Which excitation classes a density-matrix bound needs: 1,2-azaborine (C₄H₆BN), (6e, 6o)

The model geometry is planar Cs, with these bond lengths in Å: B–N 1.42; B–C4 1.51; C1–N 1.35; C1–C2 1.36; C2–C3 1.41; C3–C4 1.36; B–H1 1.17; N–H2 1.01; C1–H3 1.08; C2–H4 1.08; C3–H5 1.08; C4–H6 1.08. Angles: C4–B–N 115°, C1–N–B 123°, C3–C4–B 119°, H1–B–N 119°, H2–N–B 121°, H6–C4–B 123°, H3–C1–N 118°, H5–C3–C4 121°, H4–C2–C1 120°. H is the Coulomb Hamiltonian of 6 electrons in the 6 natural orbitals of a ¹A′ CASSCF/6-31G solution, with 18 inner orbitals (18 a′) kept full. This finite model is defined by its integrals in double precision, and its lower bounds say nothing about the continuum.

Orbitals (Cs labels; main atomic weights):
1 (a″): π(B–N, C1–N); N 2p 64%, B 2p 15%
2 (a″): π(C–C); C2 2p 39%, C3 2p 33%
3 (a″): π(C–C, B–C); C4 2p 36%, C1 2p 29%, C2/C3 2p 26%
4 (a″): π*(C–N, C–C); C1 2p 34%, C4 2p 30%, C3 2p 17%
5 (a″): π*(C1–C2, C2–C3); C2 2p 37%, C3 2p 34%
6 (a″): π*(B–N, B–C4); B 2p 54%, N 2p 14%, non-valence 16%

The determinant Φ with occupations |222000⟩ lies at −234.0474 hartree. E is H's lowest singlet eigenvalue, in millihartree (mEh) from there, and −E will be called the correlation energy. If operators are sorted by whether each index is filled or empty in Φ, which classes tighten the lower bound?

Energy bounds are rounded outwards (lower ones down, upper ones up). The gaps and percentages that follow come from the printed numbers.

⟨H⟩ is linear in the one- and two-electron density matrices (the moments), so its minimum under conditions that every state obeys is a lower bound, here certified in interval arithmetic. The minimizing moments are called the optimum. With annihilators a, occupations n = a†a and their total N, ⟨B†B⟩ ≥ 0 for any linear combination B of monomials aa (D), a†a† (Q) or a†a (G). For aaa (T1) or a†aa (T2), the three-electron terms cancel in ⟨B†B + BB†⟩ ≥ 0. The moments are spin-invariant, and obey the sum rules ⟨X(N − 6)⟩ = ⟨XS_z⟩ = 0 for X = 1 or a†a.

Full CI (175 ¹A′ functions) gives a state Ψ with the leading weights |222000⟩ 0.908, |211110⟩ 0.027, |220200⟩ 0.026, |202020⟩ 0.0086, |022002⟩ 0.0041, |202200⟩ 0.0040 and occupations 1.972, 1.938, 1.901, 0.105, 0.060, 0.024. Ψ proves E ≤ −68.1767 and is numerically exact, so a lower bound's gap to that is its own slack. DQG gives E ≥ −76.95 in 0.2 s, a gap of 8.7733 mEh, or 13% of the correlation energy.

Write o for an annihilator on the filled orbitals 1, 2 and 3, and v for one on the empty 4, 5 and 6. The column Φ has ⟨B†B⟩, or ⟨B†B + BB†⟩, in Φ for a monomial B on distinct spin orbitals. Moments are uncertified. Barring one class of monomials from the B of DQG gives:
class | monomials | Φ | E ≥ without it | factor on the gap
oo (D) | C(6,2) = 15 | 1 | −79.58 | ×1.30
ov (D) | 6×6 = 36 | 0 | −78.83 | ×1.21
vv (D) | C(6,2) = 15 | 0 | −79.70 | ×1.31
o†o† (Q) | C(6,2) = 15 | 0 | −79.44 | ×1.28
o†v† (Q) | 6×6 = 36 | 0 | −78.96 | ×1.23
v†v† (Q) | C(6,2) = 15 | 1 | −79.37 | ×1.28
o†o (G) | 6×6 = 36 | 0 | −100.3 | ×3.66
o†v (G) | 6×6 = 36 | 0 | −142.6 | ×8.48
v†o (G) | 6×6 = 36 | 1 | −135.6 | ×7.69
v†v (G) | 6×6 = 36 | 0 | −105.2 | ×4.22

Without vv, the optimum violates D, for example on orbitals 2 [π(C–C)], 3 [π(C–C, B–C)] and 5 [π*(C1–C2, C2–C3)]. Take B₁ = a₂↓a₂↑, B₂ = a₃↓a₃↑ and B₃ = a₅↓a₅↑.
rounded mean of | Ψ | optimum
B₁†B₁ = n₂↑n₂↓ | 0.952 | 0.955
B₂†B₂ = n₃↑n₃↓ | 0.933 | 0.934
B₃†B₃ = n₅↑n₅↓ | 0.014 | 0.019
B₁†B₂ = a†₂↑a†₂↓a₃↓a₃↑ | 0.016 | 0.025
B₁†B₃ = a†₂↑a†₂↓a₅↓a₅↑ | −0.095 | −0.133
B₂†B₃ = a†₃↑a†₃↓a₅↓a₅↑ | −0.058 | −0.082
For B = B₁ + B₂ + 8B₃, the last column gives ⟨B†B⟩ = 0.955 + 0.934 + 64×0.019 + 2×0.025 − 16×0.133 − 16×0.082 = −0.285, against 0.365 in Ψ.

Without o†o†, the optimum violates Q, for example on orbitals 1 [π(B–N, C1–N)], 3 [π(C–C, B–C)] and 4 [π*(C–N, C–C)]. Take B₁ = a†₄↑a†₄↓, B₂ = a†₃↑a†₃↓ and B₃ = a†₁↑a†₁↓.
rounded mean of | Ψ | optimum
B₁†B₁ = (1−n₄↑)(1−n₄↓) = 1 − n₄↑ − n₄↓ + n₄↑n₄↓ | 0.928 | 0.926
B₂†B₂ = (1−n₃↑)(1−n₃↓) = 1 − n₃↑ − n₃↓ + n₃↑n₃↓ | 0.033 | 0.033
B₃†B₃ = (1−n₁↑)(1−n₁↓) = 1 − n₁↑ − n₁↓ + n₁↑n₁↓ | 0.009 | 0.013
B₁†B₂ = a₄↓a₄↑a†₃↑a†₃↓ = a†₃↑a†₃↓a₄↓a₄↑ | −0.159 | −0.160
B₁†B₃ = a₄↓a₄↑a†₁↑a†₁↓ = a†₁↑a†₁↓a₄↓a₄↑ | −0.036 | −0.066
B₂†B₃ = a₃↓a₃↑a†₁↑a†₁↓ = a†₁↑a†₁↓a₃↓a₃↑ | 0.006 | −0.005
For B = B₁ + 3B₂ + 3B₃, the last column gives ⟨B†B⟩ = 0.926 + 9×0.033 + 9×0.013 − 6×0.160 − 6×0.066 − 18×0.005 = −0.106, against 0.244 in Ψ.

Without o†v, the optimum violates G, for example on orbitals 2 [π(C–C)], 3 [π(C–C, B–C)], 4 [π*(C–N, C–C)] and 5 [π*(C1–C2, C2–C3)]. Take B₁ = a†₄↑a₂↑, B₂ = a†₄↓a₂↓ and B₃ = a†₃↑a₅↑.
rounded mean of | Ψ | optimum
B₁†B₁ = n₂↑(1−n₄↑) = n₂↑ − n₂↑n₄↑ | 0.934 | 0.897
B₂†B₂ = n₂↓(1−n₄↓) = n₂↓ − n₂↓n₄↓ | 0.934 | 0.897
B₃†B₃ = (1−n₃↑)n₅↑ = n₅↑ − n₃↑n₅↑ | 0.017 | 0.072
B₁†B₂ = a†₂↑a₄↑a†₄↓a₂↓ = −a†₂↑a†₄↓a₄↑a₂↓ | 0.009 | 0.001
B₁†B₃ = a†₂↑a₄↑a†₃↑a₅↑ = a†₂↑a†₃↑a₅↑a₄↑ | −0.048 | −0.238
B₂†B₃ = a†₂↓a₄↓a†₃↑a₅↑ = a†₂↓a†₃↑a₅↑a₄↓ | −0.094 | −0.214
For B = B₁ + B₂ + 3B₃, the last column gives ⟨B†B⟩ = 0.897 + 0.897 + 9×0.072 + 2×0.001 − 6×0.238 − 6×0.214 = −0.268, against 1.187 in Ψ.

Now add one three-index class to DQG. An eigenvalue is the least value of a condition's mean square over B with coefficients of norm 1, here at the DQG optimum (– if above −10⁻⁵).
class | monomials | Φ | eigenvalue | E ≥ | gap closed
ooo (T1) | C(6,3) = 20 | 1 | – | −76.95 | 0%
oov (T1) | C(6,2)×6 = 90 | 0 | −0.0064 | −74.33 | 30%
ovv (T1) | 6×C(6,2) = 90 | 0 | −0.0069 | −74.63 | 26%
vvv (T1) | C(6,3) = 20 | 1 | – | −76.95 | 0%
o†oo (T2) | 6×C(6,2) = 90 | 0 | −0.0029 | −76.85 | 1.1%
o†ov (T2) | 6×6×6 = 216 | 0 | −0.0080 | −74.92 | 23%
o†vv (T2) | 6×C(6,2) = 90 | 1 | – | −76.95 | 0%
v†oo (T2) | 6×C(6,2) = 90 | 1 | – | −76.95 | 0%
v†ov (T2) | 6×6×6 = 216 | 0 | −0.0086 | −74.72 | 25%
v†vv (T2) | 6×C(6,2) = 90 | 0 | −0.0050 | −76.67 | 3.2%

Within oov, the DQG optimum violates T1, for example on orbitals 2 [π(C–C)], 3 [π(C–C, B–C)] and 5 [π*(C1–C2, C2–C3)]. Take B₁ = a₅↓a₃↑a₂↑ and B₂ = a₅↑a₃↑a₂↓ (braces are anticommutators).
rounded mean of | Ψ | DQG
{B₁†, B₁} = n₂↑n₃↑n₅↓ + (1−n₂↑)(1−n₃↑)(1−n₅↓) = 1 − n₂↑ − n₃↑ − n₅↓ + n₂↑n₃↑ + n₂↑n₅↓ + n₃↑n₅↓ | 0.0062 | 0.0045
{B₂†, B₂} = n₂↓n₃↑n₅↑ + (1−n₂↓)(1−n₃↑)(1−n₅↑) | 0.0067 | 0.0002
{B₁†, B₂} = [n₃↑ + (1−n₃↑)]a†₂↑a†₅↓a₅↑a₂↓ = a†₂↑a†₅↓a₅↑a₂↓ | 0.0047 | 0.0054
In the last column the cross term's size exceeds the Cauchy–Schwarz limit √(0.0045×0.0002) = 0.0009. For B = B₁ − B₂, ⟨B†B + BB†⟩ = 0.0045 + 0.0002 − 2×0.0054 = −0.0061, against 0.0035 in Ψ. Alone, this 2×2 block gives E ≥ −76.78, closing 1.9% of the gap.

Two classes in the same B also bring their cross terms. The best six of the 21 pairs within T1 or T2:
pair | their separate shares | E ≥ | gap closed
oov with ovv | 30% and 26% | −72.20 | 54%
o†ov with v†ov | 23% and 25% | −72.62 | 49%
ooo with ovv | 0% and 26% | −72.87 | 47%
oov with vvv | 30% and 0% | −72.88 | 46%
o†vv with v†ov | 0% and 25% | −73.06 | 44%
o†ov with v†oo | 23% and 0% | −73.46 | 40%

Across oov and ovv, the DQG optimum violates T1, for example on orbitals 1 [π(B–N, C1–N)], 3 [π(C–C, B–C)], 4 [π*(C–N, C–C)] and 6 [π*(B–N, B–C4)]. Take B₁ = a₆↑a₃↑a₁↓ and B₂ = a₆↑a₄↑a₁↓.
rounded mean of | Ψ | DQG
{B₁†, B₁} = n₁↓n₃↑n₆↑ + (1−n₁↓)(1−n₃↑)(1−n₆↑) = 1 − n₁↓ − n₃↑ − n₆↑ + n₁↓n₃↑ + n₁↓n₆↑ + n₃↑n₆↑ | 0.00388 | 0.00160
{B₂†, B₂} = n₁↓n₄↑n₆↑ + (1−n₁↓)(1−n₄↑)(1−n₆↑) | 0.00201 | 0.00026
{B₁†, B₂} = [n₁↓n₆↑ − (1−n₁↓)(1−n₆↑)]a†₃↑a₄↑ = −(1 − n₁↓ − n₆↑)a†₃↑a₄↑ | −0.00004 | 0.00088
In the last column the cross term's size exceeds the Cauchy–Schwarz limit √(0.00160×0.00026) = 0.00064. For B = B₁ − 2B₂, ⟨B†B + BB†⟩ = 0.00160 + 4×0.00026 − 4×0.00088 = −0.00088, against 0.01208 in Ψ. Alone, this 2×2 block gains next to nothing.

Across o†ov and v†ov, the DQG optimum violates T2, for example on orbitals 2 [π(C–C)], 4 [π*(C–N, C–C)] and 5 [π*(C1–C2, C2–C3)]. Take B₁ = a†₅↑a₄↑a₂↑, B₂ = a†₄↓a₅↓a₂↑ and B₃ = a†₂↓a₅↓a₂↑.
rounded mean of | Ψ | DQG
{B₁†, B₁} = n₂↑n₄↑(1−n₅↑) + (1−n₂↑)(1−n₄↑)n₅↑ = n₅↑ + n₂↑n₄↑ − n₂↑n₅↑ − n₄↑n₅↑ | 0.0461 | 0.0432
{B₂†, B₂} = n₂↑(1−n₄↓)n₅↓ + (1−n₂↑)n₄↓(1−n₅↓) | 0.0150 | 0.0082
{B₃†, B₃} = n₂↑(1−n₂↓)n₅↓ + (1−n₂↑)n₂↓(1−n₅↓) | 0.0123 | 0.0064
{B₁†, B₂} = [n₂↑ + (1−n₂↑)]a†₄↑a†₄↓a₅↓a₅↑ = a†₄↑a†₄↓a₅↓a₅↑ | 0.0155 | 0.0190
{B₁†, B₃} = −[n₂↑ + (1−n₂↑)]a†₂↓a†₄↑a₅↓a₅↑ = −a†₂↓a†₄↑a₅↓a₅↑ | 0.0007 | −0.0023
{B₂†, B₃} = −[n₂↑n₅↓ − (1−n₂↑)(1−n₅↓)]a†₂↓a₄↓ = (1 − n₂↑ − n₅↓)a†₂↓a₄↓ | 0.0006 | 0.0017
For B = B₁ − 2B₂ + B₃, the last column gives ⟨B†B + BB†⟩ = 0.0432 + 4×0.0082 + 0.0064 − 4×0.0190 − 2×0.0023 − 4×0.0017 = −0.0050, against 0.0554 in Ψ. Alone, this 3×3 block gains next to nothing.

From the best pair, classes are added according to the eigenvalue that they expose at the last optimum.
added | eigenvalue | spin-adapted operators | E ≥ | gap over −E | DQG gap closed | seconds
oov, ovv | −0.0083 | 72 | −72.20 | 5.9% | 54% | 0.4
ooo | −0.0060 | 81 | −70.21 | 3.0% | 77% | 0.5
vvv | −0.0011 | 90 | −69.626 | 2.1% | 83% | 0.5
o†ov, v†oo | −0.00040 | 207 | −69.583 | 2.1% | 84% | 0.7
v†vv | −0.00075 | 243 | −69.414 | 1.8% | 86% | 0.8
v†ov | −0.00039 | 324 | −69.006 | 1.2% | 91% | 1.6
o†oo | −0.00042 | 360 | −68.658 | 0.71% | 95% | 2.3
o†vv | −0.00022 | 396 | −68.3666 | 0.28% | 98% | 2.1

With 18% of the operators, oov and ovv bring 55% of what all of T1 and T2 bring.